Free energy of a spin-1/2 Heisenberg cluster of seven sites

Quantum spins a, b, c, d, e, f, g of size 1/2 have H = ΣJ S·S′ = a·b + a·c + a·e + a·f + 3 (c·d + c·f + d·g + f·g). With ħ and Boltzmann's constant 1, bound F = −T ln Z at T = 2.

Bounds are rounded outwards (lower ones down, upper ones up), and the gaps between them come from the printed numbers.

There are 2⁷ = 128 states. With X = S(S + 1) = 3/4, the means mₙ of Hⁿ over them are m₁ = 0, m₂ = ΣJ²XX′/3 = (4×(3/4)² + 4×9×(3/4)²)/3 = 15/2 and, with one triangle, acf, m₃ = (2/3)ΣΠ(JX) − ΣJ³XX′/6 = (2/3)(81/64) − 63/6 = −309/32. Exact integer traces give the next ones as 1185/8, −31605/64, 276771/64, −5585307/256.

Adding angular momenta, a·(b + c + e + f) ≥ −3/2, 3 d·(c + g) ≥ −3 and 3 f·(c + g) ≥ −3, so H ≥ −15/2. Parallel spins give the ceiling 4.

Z/128 is the mean over the spectrum of φ(x) = exp(−(1/2)x), whose derivatives alternate in sign. A Gauss, Radau or Lobatto rule replaces the spectrum by a few weighted nodes with the same first K moments. It fixes none, one or both of those two ends as nodes, and the others are the roots of an orthogonal polynomial. By Hermite's remainder it overestimates Z if it has a node at −15/2, and otherwise underestimates it.
K = 2: Radau gives (2/17) φ(−15/2) + (15/17) φ(1) ≈ 5.0025 + 0.5352, so F ≥ −13.128.
   Radau gives (32/47) φ(−15/8) + (15/47) φ(4) ≈ 1.739 + 0.043, so F ≤ −10.859.
K = 3: Lobatto gives 0.05851 φ(−15/2) + 0.7023 φ(−59/80) + 0.2392 φ(4) ≈ 2.488 + 1.015 + 0.032, so F ≥ −12.230.
   Gauss, from the roots of 80x² + 103x − 600, gives 0.38559 φ(−3.4570) + 0.61441 φ(2.1695) ≈ 2.1717 + 0.2077, so F ≤ −11.437.
K = 4: Radau, from the roots of 11120x² − 8280x − 60803, gives 0.0360515 φ(−15/2) + 0.50066 φ(−1.9955) + 0.46329 φ(2.7401) ≈ 1.53295 + 1.35788 + 0.11772, so F ≥ −11.907.
   Radau, from the roots of 11648x² + 51152x − 19569, gives 0.1999 φ(−4.746) + 0.6176 φ(0.3540) + 0.1825 φ(4) ≈ 2.145 + 0.517 + 0.025, so F ≤ −11.680.
K = 5: Lobatto, from the roots of 111996x² + 264734x − 355639, gives 0.02270 φ(−15/2) + 0.2913 φ(−3.320) + 0.5279 φ(0.9564) + 0.1581 φ(4) ≈ 0.965 + 1.532 + 0.327 + 0.021, so F ≥ −11.796.
   Gauss, from the roots of x³ + 2.9039x² − 16.011x − 12.123, gives 0.12816 φ(−5.4382) + 0.54004 φ(−0.69115) + 0.33180 φ(3.2254) ≈ 1.944 + 0.763 + 0.066, so F ≤ −11.743.
K = 6: Radau, from the roots of x³ + 0.825579x² − 14.4637x − 0.759012, gives 0.015776 φ(−15/2) + 0.18936 φ(−4.2146) + 0.52065 φ(−0.052331) + 0.27421 φ(3.4414) ≈ 0.671 + 1.558 + 0.534 + 0.049, so F ≥ −11.772.
   Radau, from the roots of x³ + 6.090x² − 2.020x − 17.48, gives 0.085775 φ(−5.934) + 0.3820 φ(−1.796) + 0.39581 φ(1.640) + 0.13646 φ(4) ≈ 1.667 + 0.938 + 0.174 + 0.018, so F ≤ −11.761.

Twenty traces took <0.01 s. Gaps are relative to −T ln 128 − F, which is 2.06 at the last row's midpoint.
K | F ≥ | F ≤ | gap
6 | −11.772 | −11.761 | 0.53%
7 | −11.7671 | −11.7651 | 0.097%
8 | −11.76603 | −11.76574 | 0.014%
9 | −11.765888 | −11.765847 | 0.0020%
10 | −11.7658697 | −11.7658643 | 0.00026%
11 | −11.76586688 | −11.76586625 | 3.1×10⁻⁵%
For the lower bound at K = 6, the bond-by-bond floor −12 gives −11.796, and the floor −7.02 from a certified diagonalization gives −11.770.

The susceptibility has χT = tr M²e^(−H/T)/Z, with M = ΣSᶻ. The same rules bound that trace, on the spectrum weighted by M², and it is divided by the opposite bound on Z. The mean of M² over all states is ΣX/3 = 7/4, that of M²H is (2/9)ΣJXX′ = 2, and higher powers of H give 14, 2725/128, 6745/32, 2267/16. With K = 12:
T | F ≥ | F ≤ | χT ≥ | χT ≤
8 | −39.308 | −39.307 | 1.508 | 1.509
4 | −20.425 | −20.424 | 1.292 | 1.293
2 | −11.766 | −11.765 | 0.954 | 0.955
1 | −8.478 | −8.477 | 0.586 | 0.587
1/2 | −7.483 | −7.474 | 0.33 | 0.35